Choosing moments to bound the energy of a C₂₀H₁₄ hydrocarbon with three hexagons and one octagon in the Hubbard model

The molecule is C₂₀H₁₄, with the SMILES C1=C2C=CC=CC2=CC2=CC=CC=C2C2=CC=CC=C12. Its 20 carbons, numbered in that order, have one π orbital each, and the 23 bonds are 1–2–…–20, 1–20, 2–7, 9–14 and 15–20. The Hamiltonian is H = −t Σ hᵢⱼ + U Σ nᵢ↑nᵢ↓, where hᵢⱼ = Σσ (c†ᵢσ cⱼσ + h.c.) hops along a bond. Here t = 1 and U = 4, so energies are in units of t.

E₀ is the lowest energy of this finite lattice model with 20 π electrons. Which of eight families of constraints raise a lower bound on it most cheaply?

Bounds are rounded outwards (lower ones down, upper ones up), and in the table of candidates, shares between 1.5% and 2% are rounded down. Unless stated otherwise, gaps and percentages come from the printed numbers.

The Hückel levels are ±2.452, ±2.137, ±2.021, ±1.414 (twice), ±1.309, ±1 (twice), ±0.784 and ±0.092, so 20 free electrons close a shell below a gap of 0.184, at a total of −27.25. With the interaction, the best determinant found, which breaks spin symmetry with |n↑ − n↓| up to 0.78, gives E₀ ≤ −10.610, and a matrix-product state of bond dimension 200 gives E₀ ≤ −12.831. Their difference, 2.221, serves as the correlation energy.

A ground state makes the matrix ⟨A†B⟩ positive semidefinite for A, B in any list of operators, and has ⟨A†(Σnᵢ − 20)⟩ = 0, so the least ⟨H⟩ under these conditions is a lower bound. The first list has 1, cᵢσ, nᵢ, nᵢ↑nᵢ↓, cᵢ↑cᵢ↓, the spins Sᵢ and their adjoints. Averaging over spin rotations, particle–hole conjugation and the twofold symmetry of H leaves 465 unknown moments, and the bound is −27.247, which up to rounding is no better than dropping the interaction. No state has the optimal moments found. They make atom 2 empty, single and double with probabilities p₀ = 0.000, p₁ = 1.000 and p₂ = 0.000, for which Cauchy–Schwarz limits √(⟨h₁₂⟩² + ⟨h₂₃⟩² + ⟨h₂₇⟩²) to √(8p₁)(√p₀ + √p₂) = 0.00, yet they have √(1.368² + 1.010² + 0.810²) = 1.88.

At atom 2 the equations of motion are
  [c₂↑, H] = −c₁↑ − c₃↑ − c₇↑ + 4n₂↓c₂↑,
  [n₂↓c₂↑, H] = 4n₂↓c₂↑ − (n₂↓c₁↑ − S⁻₂c₁↓ + c†₁↓c₂↑c₂↓) − (n₂↓c₃↑ − S⁻₂c₃↓ + c†₃↓c₂↑c₂↓) − (n₂↓c₇↑ − S⁻₂c₇↓ + c†₇↓c₂↑c₂↓).
They suggest some of these eight candidates, each taken together with adjoints, spin-rotated images and i ↔ j:
- Hubbard operators: nᵢ↓cᵢ↑ on the 20 atoms
- bond hops: c†ᵢσ cⱼσ′ on the 23 bonds
- spin-dressed electrons: Sᶻᵢcⱼ↑ + S⁻ᵢcⱼ↓ on the 23 bonds
- charge-dressed electrons: nᵢcⱼ↑ on the 23 bonds
- pair-dressed holes: c†ⱼ↓cᵢ↑cᵢ↓ on the 23 bonds
- exchange operators: Sᵢ·Sⱼ on the 23 bonds
- spin twists: Sᵢ×Sⱼ on the 23 bonds
- three-site density matrices: ρ ⪰ 0 on the 32 connected triples

Each round tries every candidate left. The table gives the share of the remaining gap that it closes, and in brackets the moments that it adds. Of those that close at least 2% and a third of the round's largest share, the best per added moment is kept. A row ends when its family is kept, and too large means over 3500 moments. Nothing tried in round 6 reaches 2%, so we stop there. Figures for sets whose bounds aren't printed use unrounded values.

candidate | round 1 | round 2 | round 3 | round 4 | round 5 | round 6
Hubbard operators | 85% (145)
bond hops | 78% (723) | 0% (723) | 9% (707) | 4% (931) | 0.1% (867) | too large
spin-dressed electrons | 0% (467) | 49% (661)
charge-dressed electrons | 58% (467) | 18% (661) | 2% (1103) | 1.9% (1103) | 6% (1023) | too large
pair-dressed holes | 46% (438) | 6% (645) | 1% (1119) | 1% (1119) | 8% (1023)
exchange operators | 0% (340) | 0% (340) | 0% (340) | 0% (324) | 0% (292) | 0% (292)
spin twists | 0% (133) | 0% (133) | 13% (133)
three-site density matrices | 68% (589) | 14% (544) | 20% (464) | 8% (448)

round | added | moments | largest block | seconds for the kept set | E₀ ≥ | gap/correlation energy
1 | Hubbard operators | 610 | 20 | 0.3 | −14.955 | 96%
2 | spin-dressed electrons | 1271 | 43 | 1.5 | −13.906 | 48%
3 | spin twists | 1404 | 43 | 2.1 | −13.769 | 42%
4 | three-site density matrices | 1852 | 43 | 6.2 | −13.693 | 39%
5 | pair-dressed holes | 2875 | 66 | 15 | −13.623 | 36%

The spin-dressed electrons work together with the Hubbard operators: they raise the bound by under 0.001 in round 1, but by 1.049 in round 2. Once the Hubbard operators are in, the gain from bond hops falls from 11.300 to under 0.001. Leaving one family out of the final set multiplies its gap by 2.6 (Hubbard operators), 1.79 (spin-dressed electrons), 1.00 (spin twists), 1.18 (three-site density matrices) and 1.09 (pair-dressed holes).

Here are some uncertified moments of the optima found, beside the symmetry-averaged trial state's. Spin correlations are left out where the energy needn't fix them yet.

moment | round 1 | round 2 | round 5 | trial state
⟨n₁↑n₁↓⟩ | 0.077 | 0.088 | 0.094 | 0.092
⟨n₂↑n₂↓⟩ | 0.109 | 0.116 | 0.121 | 0.126
⟨n₃↑n₃↓⟩ | 0.088 | 0.097 | 0.102 | 0.105
⟨n₄↑n₄↓⟩ | 0.094 | 0.100 | 0.103 | 0.107
⟨n₉↑n₉↓⟩ | 0.110 | 0.117 | 0.122 | 0.128
⟨n₁₀↑n₁₀↓⟩ | 0.088 | 0.097 | 0.103 | 0.108
⟨n₁₁↑n₁₁↓⟩ | 0.094 | 0.100 | 0.104 | 0.110
⟨h₁₂⟩ | 0.947 | 0.944 | 0.959 | 0.964
⟨h₁,₂₀⟩ | 0.939 | 0.896 | 0.895 | 0.773
⟨h₂₃⟩ | 0.958 | 0.932 | 0.926 | 0.859
⟨h₂₇⟩ | 0.831 | 0.791 | 0.786 | 0.785
⟨h₃₄⟩ | 1.083 | 1.087 | 1.111 | 1.131
⟨h₄₅⟩ | 1.041 | 0.992 | 0.966 | 0.916
⟨h₉,₁₀⟩ | 0.956 | 0.944 | 0.950 | 0.955
⟨S₁·S₂⟩ | – | −0.350 | −0.305 | −0.311
⟨S₁·S₂₀⟩ | – | −0.320 | −0.267 | −0.204
⟨S₂·S₃⟩ | – | −0.324 | −0.270 | −0.226
⟨S₂·S₇⟩ | – | −0.249 | −0.174 | −0.185
⟨S₃·S₄⟩ | – | −0.416 | −0.386 | −0.391
⟨S₄·S₅⟩ | – | −0.359 | −0.301 | −0.264

With the multipliers checked in interval arithmetic, the families kept give −13.623 ≤ E₀ ≤ −12.831. For other values of U, here is the bracket with the first list and Hubbard operators, and the share of it that one more family closes.

U | 1 | 2 | 8 | 16
E₀ ≤ | −22.528 | −18.590 | −7.255 | −3.771
E₀ ≥ | −23.018 | −19.710 | −9.693 | −5.452
bond hops | 0% | 0% | 0% | 0%
spin-dressed electrons | 41% | 49% | 50% | 53%
charge-dressed electrons | 11% | 15% | 18% | 16%
pair-dressed holes | 5% | 6% | 4% | 2%
exchange operators | 0% | 0% | 0% | 0%
spin twists | 0% | 0% | 0% | 0%
three-site density matrices | 4% | 8% | 25% | 36%